Stability against breakup of charges (+2, −1, −2, −1, +2) of masses (5, 5, 5, 3, 1)

Five point charges move in continuous three-dimensional space, with H = Σ pᵢ²/2mᵢ + Σᵢ<ⱼ qᵢqⱼ/rᵢⱼ and ħ = 1. Particles 1 to 5 have charges +2, −1, −2, −1, +2 and masses 5, 5, 5, 3, 1. E is the bottom of the spectrum, at zero total momentum. Labels such as 12 name groups of particles. Is there a bound state, and by how much?

All bounds are rounded outwards (lower ones down, upper ones up). Percentages come from the printed numbers and, except the first trial function's, are rounded down.

By the HVZ theorem the continuum starts at the lowest breakup into two fragments. A trial energy proves binding only against lower bounds on those. A fragment with no attraction counts as 0, and a pair with attraction −g/r and ν = 1/mᵢ + 1/mⱼ has −g²/(2ν). Triples are bounded below by a verified local energy (Barta) or by their pairs, and quadruples by a splitting into triples. Upper bounds come from Gaussians or from their own breakups. Rounded outwards:
12: g = 2, ν = 0.4, energy −5
13: g = 4, ν = 0.4, energy −20
14: g = 2, ν = 8/15, energy −3.75
25: g = 2, ν = 1.2, energy [−1.666667, −1.666666]
35: g = 4, ν = 1.2, energy [−6.666667, −6.666666]
45: g = 2, ν = 4/3, energy −1.5
123: [−20.025760, −20.000000], not shown to be below its pair 13
124: [−6.489000, −6.476273], at least 29% below its pair 12
125: [−5.012000, −5.000000], not shown to be below its pair 12
134: [−20.027840, −20.000000], not shown to be below its pair 13
135: [−20.027360, −20.000000], not shown to be below its pair 13
145: [−3.757360, −3.750000], not shown to be below its pair 14
235: [−6.679680, −6.666666], not shown to be below its pair 35
245: [−2.483760, −2.478801], at least 48% below its pair 25
345: [−6.679120, −6.666666], not shown to be below its pair 35
1234: [−20.026001, −20.000000]
1235: [−22.113411, −21.666666]
1245: [−6.918361, −6.500000]
1345: [−21.770681, −21.500000]
2345: [−6.680401, −6.666666]

The breakups are:
fragments | their charges | energy
245 + 13 | 0, 0 | [−22.483760, −22.478801]
134 + 25 | −1, +1 | [−21.694507, −21.666666]
1235 + 4 | +1, −1 | [−22.113411, −21.666666]
123 + 45 | −1, +1 | [−21.525760, −21.500000]
1345 + 2 | +1, −1 | [−21.770681, −21.500000]
135 + 24 | +2, −2 | [−20.027360, −20.000000]
1234 + 5 | −2, +2 | [−20.026001, −20.000000]
124 + 35 | 0, 0 | [−13.155667, −13.142939]
345 + 12 | −1, +1 | [−11.679120, −11.666666]
235 + 14 | −1, +1 | [−10.429680, −10.416666]
2345 + 1 | −2, +2 | [−6.680401, −6.666666]
1245 + 3 | +2, −2 | [−6.918361, −6.500000]
125 + 34 | +3, −3 | [−5.012000, −5.000000]
145 + 23 | +3, −3 | [−3.757360, −3.750000]
234 + 15 | −4, +4 | 0
The lowest is 245 + 13.

A first trial function is exp(−Σ aᵢⱼrᵢⱼ²), with a₁₂ = 0.060, a₁₃ = 28, a₁₄ = 0.052, a₂₅ = 0.61, a₃₅ = 0.021, a₄₅ = 0.32 and the rest zero. Its kinetic energy is (3/2)Σaν ≈ (3/2)(0.060 × 0.4 + 28 × 0.4 + 0.052 × 8/15 + 0.61 × 1.2 + 0.021 × 1.2 + 0.32 × 4/3) ≈ 18.65. Each ⟨1/r⟩ is √(8/(πΩ)), where Ω is the pair's resistance in a network of conductances aᵢⱼ: Ω₁₂ = 8.381, Ω₁₃ = 0.03569, Ω₁₄ = 8.837, Ω₁₅ = 8.310, Ω₂₃ = 8.405, Ω₂₄ = 4.202, Ω₂₅ = 1.559, Ω₃₄ = 8.862, Ω₃₅ = 8.333, Ω₄₅ = 2.851. The potential energy is −2 × 0.5512 − 4 × 8.447 − 2 × 0.5368 + 4 × 0.5536 + 2 × 0.5504 + 0.7785 − 2 × 1.278 + 2 × 0.5360 − 4 × 0.5528 − 2 × 0.9451 ≈ −37.46. The total, about −18.81, is 16% short of −22.483760.

Sums of such Gaussians, with every aᵢⱼ locally optimized as a random search adds terms, under a growing cap on their widths, give in ball arithmetic the upper bounds U. Margins are relative, and rounded down.
Gaussians | U | margin below −22.483760 | below −22.478801 (no proof) | seconds
1 | −18.9753 | −15.7% | −15.6% | 0.06
4 | −22.0248 | −2.05% | −2.02% | 0.3
12 | −22.3942 | −0.399% | −0.377% | 0.8
35 | −22.470975 | −0.0569% | −0.0349% | 1.7
100 | −22.478418 | −0.0238% | −0.00171% | 4.7
300 | −22.478765 | −0.0223% | −1.61×10⁻⁴% | 24

The best U stays 3.6×10⁻⁵ above the fragments' upper bound, with ⟨r₃₄⟩ = 56 in the last trial state. So no binding is found, though these bounds don't exclude it. A separate splitting of H into triples gives E ≥ −24.016, so the binding energy is at most 1.54.